21 particles with the Gaussian core exp(−2r²) in a periodic 2D cell

21 identical classical particles lie in a periodic cell of area 21, which is a 1 : √3 rectangle. They and their images interact by v(r) = exp(−2r²). Enclose e₀, the least value of the energy per particle e.

Bounds, including those on the frustration, are rounded outwards (lower ones down, upper ones up). Gaps come from the printed bounds.

The edges are 3.482, 6.031, and the wave exp(2πik·x) with indices (n₁ n₂) has k² = q/36.373, where q = 3n₁² + n₂². Take Ewald's split v = s + w with w = v and s = 0, as this Gaussian is wide, and let a hat denote the Fourier transform. Then e = b + ½ Σ s(r) + ½ Σ m ŵ(k). The first sum is over a particle's partners and images, averaged over particles, and the second over k ≠ 0, with m = |Σ exp(2πik·x)|²/441. The constant is b = [ŵ(0) − w(0)]/2 = 0.285398. Both sums are nonnegative, so e₀ ≥ 0.2853.

A Bravais lattice fits if its reciprocal basis has integer indices with determinant ±21. The best found are:
basis | q | first three r (partners) | ½ Σ m ŵ | e, at most
(3 3) (3 −4) | 36, 43 | 0.995 (2), 1.087 (2), 1.161 (2) | 0.01852 | 0.30392
(3 −3) (1 6) | 36, 39 | 0.995 (2), 1.035 (2), 1.252 (2) | 0.02049 | 0.30589
(3 3) (2 −5) | 36, 37 | 0.995 (2), 1.009 (2), 1.357 (2) | 0.02247 | 0.30787
(3 2) (0 7) | 31, 49 | 0.923 (2), 1.161 (2), 1.196 (2) | 0.02681 | 0.31221
None of 304 numerical descents beats the first.

Following Delsarte and Yudin, move a function g(x) = Σ g_k cos(2πk·x)/21 from the first sum to the second. Both stay nonnegative if g lies below s summed over images and g_k ≥ −ŵ(k), and the bound rises by [g₀ − g(0)]/2. Linear programs find g, and Taylor bounds on boxes prove the inequality. Gaps are relative to the 0.0185 between b and the upper bound. Unused waves have g_k = 0, so their ½ Σ m ŵ is dropped, which is listed for the best trial on the same scale. The relaxed (dual) optimum can give an unused wave an impossible m ≤ −0.002, and the first with k² < 5.5 is named.
q up to | waves | lower bound | gap | dropped | violated | seconds
12 | 22 | no gain | – | 100% | m(3 2) = −0.019 | 0.04
21 | 40 | no gain | – | 100% | m(5 3) = −0.0078 | 0.04
39 | 74 | 0.2924 | 62% | 36% | m(3 5) = −0.16 | 0.3
81 | 148 | 0.30237 | 8.4% | under 0.1% | m(1 9) = −0.14 | 0.5
121 | 218 | 0.30290 | 5.5% | under 0.1% | m(6 4) = −0.16 | 1.2
183 | 332 | 0.30295 | 5.2% | under 0.1% | m(8 0) = −0.028 | 0.8
So 0.30295 ≤ e₀ ≤ 0.30392.

Some waves of the best certificate, with m averaged over those related by symmetry (uncertified; 0 means zero within the solvers' tolerance):
indices | number | q | k | ŵ | ŵ + g_k | m, relaxed | m, trial
(0 1) | 2 | 1 | 0.166 | 1.37 | 1.23 | 0 | 0
(1 0) | 2 | 3 | 0.287 | 1.05 | 0.919 | 0 | 0
(0 2) | 2 | 4 | 0.332 | 0.913 | 0.795 | 0 | 0
(3 0) | 2 | 27 | 0.862 | 0.0403 | 0.0122 | 0 | 0
(1 5) | 4 | 28 | 0.877 | 0.0352 | 0.0118 | 0 | 0
(2 4) | 4 | 28 | 0.877 | 0.0352 | 0.0109 | 0 | 0
(3 1) | 4 | 28 | 0.877 | 0.0352 | 0.00910 | 0 | 0
(3 2) | 4 | 31 | 0.923 | 0.0234 | 0.00366 | 0 | 0
(0 6) | 2 | 36 | 0.995 | 0.0119 | 0.00064 | 0 | 0
(3 3) | 4 | 36 | 0.995 | 0.0119 | 0 | 0.19 | 0.50
(2 5) | 4 | 37 | 1.009 | 0.0104 | 0 | 0.18 | 0
(1 6) | 4 | 39 | 1.035 | 0.00791 | 0 | 0.23 | 0
(3 4) | 4 | 43 | 1.087 | 0.00460 | 0 | 0.36 | 0.50
(2 6) | 4 | 48 | 1.149 | 0.00233 | 0 | 0.083 | 0
(4 0) | 2 | 48 | 1.149 | 0.00233 | 0 | 0.20 | 0
(0 7) | 2 | 49 | 1.161 | 0.00204 | 0 | 0.35 | 1
(4 1) | 4 | 49 | 1.161 | 0.00204 | 0 | 0.17 | 0
(1 7) | 4 | 52 | 1.196 | 0.00136 | 0.00058 | 0 | 0
(3 5) | 4 | 52 | 1.196 | 0.00136 | 0.00077 | 0 | 0
(4 2) | 4 | 52 | 1.196 | 0.00136 | 0 | 0.050 | 0
(6 1) | 4 | 109 | 1.731 | 5.94×10⁻⁷ | 9.8×10⁻⁵ | 0 | 0.50
Over all waves, and from unrounded values, the trial's ½ Σ (ŵ + g_k) m is 12% of the gap, with 10% from (6 1), and its pairs' s − g is the rest.

The infinite triangular crystal has e = 0.30119. This cell provably frustrates it, by between 0.0017 and 0.0028 per particle.